14 spin-polarized electrons in a three-dimensional parabolic dot

N = 14 spin-polarized electrons have H = Σ½(pᵢ² + rᵢ²) + ΣV(rᵢⱼ) on ℝ³, in oscillator units, with V = 1/r for each of 91 pair distances r. This is Hooke's atom with ω = 1 in atomic units. E is the ground-state energy.

Bounds are rounded outwards (lower ones down, upper ones up), and the constants in the tangent bound in the safe direction. Gaps come from the printed numbers.

Filling shells gives 1 × 1.5 + 3 × 2.5 + 6 × 3.5 + 4 × 4.5 = 48 for V = 0, of which 46.5 is internal. Keeping fractions x of the internal kinetic energy and y of the trap leaves 46.5√(xy).

Tangent: convexity in r² gives 1/r ≥ 3/(2 × 3.1) − r²/(2 × 3.1³). Over 91 pairs that uses 14 × 1/3.1³ ≤ 0.46995 of the trap, so E ≥ 1.5 + 46.5√0.53005 + 136.5/3.1, at least 79.38.

Pairs: give them 0.1 of the kinetic energy and 0.52 of the trap, as 0.2p²/14 + 0.52r²/28 + 1/r each. Its levels are certified to be at least 0.5322 in odd states. So E ≥ 1.5 + 46.5√(0.9 × 0.48) + 91 × 0.5322 ≥ 80.49. Giving them everything, as Hall and Post do, yields 74.36.

Onsager: centre a countercharge 14 on the centre of mass, ρ = 0, filling a ball of radius 3.05. Its potential is at least 21(1 − ρ²/27.9075)/3.05, and its self-energy is 117.6/3.05. Spreading each electron in a ball of radius 3.05/∛14 costs at most 0.9∛14/3.05. As field energy is positive, ΣV + 0.49343 × ½Σρᵢ² ≥ 1 × (57.836 − 9.957) up to rounding, so E ≥ 1.5 + 46.5√0.50657 + 47.879, at least 82.47.

From above, average the C(10, 4) determinants of least quanta at internal frequency Ω. By relative quanta q, with 1/r in units of √(Ω/2π):
q | pairs | ⟨1/r⟩ | product
1 | 49 | 4/3 | 65.333
3 | 35 | 1 | 35.000
5 | 7 | 5/6 | 5.833
The sum is 106.166, so the energy is 1.5 + 23.25(Ω + 1/Ω) + 42.354√Ω, and Ω = 0.69 gives E ≤ 86.43.

Relative to the shift 86.43 − 48, the gaps are 18% for the tangent, 15% for pairs and 10% for Onsager, so 82.47 ≤ E ≤ 86.43.

For other N:
N | free | tangent point | tangent bound | radius | Onsager | Ω | upper
7 | 19.5 | 2.7 | 27.61 | 2.7 | 27.81 | 0.78 | 29.31
13 | 43.5 | 3.05 | 70.77 | 3 | 73.27 | 0.7 | 76.85
15 | 52.5 | 3.15 | 88.27 | 3.1 | 92.01 | 0.68 | 96.34
28 | 119 | 3.65 | 233.37 | 3.55 | 250.57 | 0.6 | 260.26